Conserved strings in an Ising model with transverse fields on some sites on a triangle with a tail

Each site has a spin ½ with Pauli matrices X, Y, Z, and a string is a product of these. Find the lowest eigenvalue E₀, and the next, of
  (a) H = Z₁Z₂ + Z₁Z₃ + Z₂Z₃ + 2Z₃Z₄ − 2X₂
  (b) H = −3Z₁Z₂ − 2Z₁Z₃ − 2Z₂Z₃ − 2Z₃Z₄ − X₁
  (c) H = Z₁Z₂ + Z₁Z₃ + Z₂Z₃ + Z₃Z₄ − 2X₂
  (d) H = −4Z₁Z₂ − 2Z₁Z₃ − 2Z₂Z₃ − 3Z₃Z₄ − X₁

Lower bounds are rounded down. Percentages come from the rounded numbers as printed.

(a) A sum Σ aP of mutually anticommuting strings squares to Σ a², so it is at least −√(Σ a²). Splitting the terms into such groups,
  −2X₂ + Z₁Z₂ ≥ −√(4 + 1) = −√5
  Z₁Z₃ + Z₂Z₃ + 2Z₃Z₄ ≥ −4 (term by term)
and E₀ ≥ −4 − √5 ≥ −6.2361.

The independent strings q₁ = Z₁Z₃ and q₂ = Z₃Z₄ commute with each other and with every term, so each can be set to ±1. Since Z₂Z₃ = q₁·Z₁Z₂, Z₁Z₃ = q₁, Z₃Z₄ = q₂,
  H = q₁ + 2q₂ + (1 + q₁)Z₁Z₂ − 2X₂.
Here Z₁Z₂ and X₂ anticommute. In a sector their sum is traceless, and gives a square root with either sign.

Each row is a sector. Its lowest level is the constant, if any, minus the length of each vector of coefficients.
q₁ q₂ | constant | coefficients of Z₁Z₂, X₂ | lowest level
+ + | 3 | (2, −2) | 3 − 2√2 ≈ 0.172
+ − | −1 | (2, −2) | −1 − 2√2 ≈ −3.828
− + | 1 | (0, −2) | −1
− − | −3 | (0, −2) | −5

Each choice of the q's and of the roots' signs holds two states. So E₀ = −5, with two states. The next level is −1 − 2√2, and the gap is 4 − 2√2 ≈ 1.1716. The first bound was 25% too low.

(b) Grouping the terms,
  −X₁ − 3Z₁Z₂ ≥ −√(1 + 9) = −√10
  −2Z₁Z₃ − 2Z₂Z₃ − 2Z₃Z₄ ≥ −6 (term by term)
and E₀ ≥ −6 − √10 ≥ −9.1623.

The independent strings q₁ = Z₂Z₃ and q₂ = Z₃Z₄ commute with each other and with every term, so each can be set to ±1. Since Z₁Z₃ = q₁·Z₁Z₂, Z₂Z₃ = q₁, Z₃Z₄ = q₂,
  H = −2q₁ − 2q₂ + (−3 − 2q₁)Z₁Z₂ − X₁.
Here Z₁Z₂ and X₁ anticommute. In a sector their sum is traceless, and gives a square root with either sign.

q₁ q₂ | constant | coefficients of Z₁Z₂, X₁ | lowest level
+ + | −4 | (−5, −1) | −4 − √26 ≈ −9.099
+ − | 0 | (−5, −1) | −√26 ≈ −5.099
− + | 0 | (−1, −1) | −√2 ≈ −1.414
− − | 4 | (−1, −1) | 4 − √2 ≈ 2.586

Each choice of the q's and of the roots' signs holds two states. So E₀ = −4 − √26 ≈ −9.0990, with two states. The next level is −√26, and the gap is 4. The first bound was 0.70% too low.

(c) Grouping the terms,
  −2X₂ + Z₁Z₂ ≥ −√(4 + 1) = −√5
  Z₁Z₃ + Z₂Z₃ + Z₃Z₄ ≥ −3 (term by term)
and E₀ ≥ −3 − √5 ≥ −5.2361.

The independent strings q₁ = Z₁Z₃ and q₂ = Z₃Z₄ commute with each other and with every term, so each can be set to ±1. Since Z₂Z₃ = q₁·Z₁Z₂, Z₁Z₃ = q₁, Z₃Z₄ = q₂,
  H = q₁ + q₂ + (1 + q₁)Z₁Z₂ − 2X₂.
Here Z₁Z₂ and X₂ anticommute. In a sector their sum is traceless, and gives a square root with either sign.

q₁ q₂ | constant | coefficients of Z₁Z₂, X₂ | lowest level
+ + | 2 | (2, −2) | 2 − 2√2 ≈ −0.828
+ − | 0 | (2, −2) | −2√2 ≈ −2.828
− + | 0 | (0, −2) | −2
− − | −2 | (0, −2) | −4

Each choice of the q's and of the roots' signs holds two states. So E₀ = −4, with two states. The next level is −2√2, and the gap is 4 − 2√2 ≈ 1.1716. The first bound was 31% too low.

(d) Grouping the terms,
  −X₁ − 4Z₁Z₂ ≥ −√(1 + 16) = −√17
  −2Z₁Z₃ − 2Z₂Z₃ − 3Z₃Z₄ ≥ −7 (term by term)
and E₀ ≥ −7 − √17 ≥ −11.1232.

The independent strings q₁ = Z₂Z₃ and q₂ = Z₃Z₄ commute with each other and with every term, so each can be set to ±1. Since Z₁Z₃ = q₁·Z₁Z₂, Z₂Z₃ = q₁, Z₃Z₄ = q₂,
  H = −2q₁ − 3q₂ + (−4 − 2q₁)Z₁Z₂ − X₁.
Here Z₁Z₂ and X₁ anticommute. In a sector their sum is traceless, and gives a square root with either sign.

q₁ q₂ | constant | coefficients of Z₁Z₂, X₁ | lowest level
+ + | −5 | (−6, −1) | −5 − √37 ≈ −11.083
+ − | 1 | (−6, −1) | 1 − √37 ≈ −5.083
− + | −1 | (−2, −1) | −1 − √5 ≈ −3.236
− − | 5 | (−2, −1) | 5 − √5 ≈ 2.764

Each choice of the q's and of the roots' signs holds two states. So E₀ = −5 − √37 ≈ −11.0828, with two states. The next level is 1 − √37, and the gap is 6. The first bound was 0.36% too low.